Replacing an exponential by a rational function for a Yukawa well in two dimensions

(a) A particle in two dimensions has H = −∇² + V with V = r − 20e^(−r)/r (ħ²/2m = 1). E₀ is its lowest energy with angular momentum ℓ = 1. Enclose E₀ using only rational arithmetic for the lower bound.
(b) As in (a), with ℓ = 2.

Bounds are rounded outwards (lower ones down, upper ones up). Gaps and percentages come from the rounded numbers as printed.

(a) Writing ψ = re^(iθ)f(r) makes f a radial function in 4 dimensions, with ∇²f = f″ + 3f′/r and weight r³.

For real W(r), integrating ‖f′ + Wf‖² by parts gives H = A†A + U, with A = d/dr + W and U = V + div W − W², where div W = W′ + 3W/r (it is enough to treat f that vanish near r = 0). As A†A ≥ 0, E₀ ≥ inf U, and a number lies under U if the difference can be written with no negative term. Cutting the series of e^r makes the well deeper, so V may be replaced by a rational function under it.

With V ≥ r − 20/(r + r²) and W = (17r + 20)/(3(r + 1)),
  div W − W² = −(289r³ + 527r² + 76r − 180)/(9r(r + 1)²)
  (r + 1)²(U + 144/5) = r³ − 59r²/45 + 2r/45 + 16/45 = r(r − 1)² + (31/45)(r − 43/62)² + 3/124 ≥ 0
so E₀ ≥ −144/5 = −28.8.

With V ≥ r − 20/(r + r² + r³/2) and W = (112r + 135)/(20(r + 1)),
  div W − W² = −(12544r³ + 23520r² + 3865r − 8100)/(400r(r + 1)²)
  r(r + 1)²(r² + 2r + 2)(U + 1361/50) = r⁶ − 7r⁵/50 − 141r⁴/25 + 2623r³/400 + 1729r²/200 − 877r/200 + 1/2 = (r − 1/4)²[(r − 3/2)²(r² + 84r/25 + 18413/14400) + 2963r²/2880 + 239r/4800] + 8(r − 1/5)² + 113r/6400 + 19/102400 ≥ 0
so E₀ ≥ −1361/50 = −27.22.

Upper bound. With the true V, f = e^(−ar) has ⟨H⟩ = a² + 2/a − (40a/3)(2a/(2a + 1))³, least near a = 6.51. For a = 13/2, E₀ ≤ 169/4 + 4/13 − (260/3)(13/14)³ < −26.8324.

So −27.2200 ≤ E₀ ≤ −26.8324, a gap of 0.92% of the kinetic energy (42.3). Numerically (uncertified) E₀ ≈ −26.83758. On the same scale the lower bounds −28.8000 and −27.2200 miss it by 4.6% and 0.90%, and the upper by 0.012%.

(b) Writing ψ = r²e^(2iθ)f(r) makes f a radial function in 6 dimensions, with ∇²f = f″ + 5f′/r and weight r⁵.

For real W(r), integrating ‖f′ + Wf‖² by parts gives H = A†A + U, with A = d/dr + W and U = V + div W − W², where div W = W′ + 5W/r (it is enough to treat f that vanish near r = 0).

With V ≥ r − 20/(r + r²) and W = 4(2r + 3)/(3(r + 1)),
  div W − W² = −4(16r³ + 18r² − 36r − 45)/(9r(r + 1)²)
  (r + 1)²(U + 4) = r³ − 10r²/9 + r = r(r − 1)² + 8r²/9 ≥ 0
so E₀ ≥ −4.

With V ≥ r − 20/(r + r² + r³/2) and W = 3(4r + 7)/(5(r + 1)),
  div W − W² = −3(48r³ + 68r² − 113r − 175)/(25r(r + 1)²)
  r(r + 1)²(r² + 2r + 2)(U + 31/16) = r⁶ + 71r⁵/400 − 493r⁴/100 + 2113r³/400 + 217r²/40 − 1401r/200 + 2 = (r − 1/2)²[(r − 3/2)²(r² + 1671r/400 + 82/25) + 3r² + 1141r/800] + r²/32 + 823r/6400 + 31/200 ≥ 0
so E₀ ≥ −31/16 > −1.938.

Upper bound. With the true V, f = e^(−ar) has ⟨H⟩ = a² + 3/a − 8a(2a/(2a + 1))⁵, least near a = 3.44. For a = 7/2, E₀ ≤ 49/4 + 6/7 − 28(7/8)⁵ < −1.254.

So −1.938 ≤ E₀ ≤ −1.254, a gap of 5.8% of the kinetic energy (11.8). Numerically (uncertified) E₀ ≈ −1.2822. On the same scale the lower bounds −4.000 and −1.938 miss it by 23% and 5.6%, and the upper by 0.24%.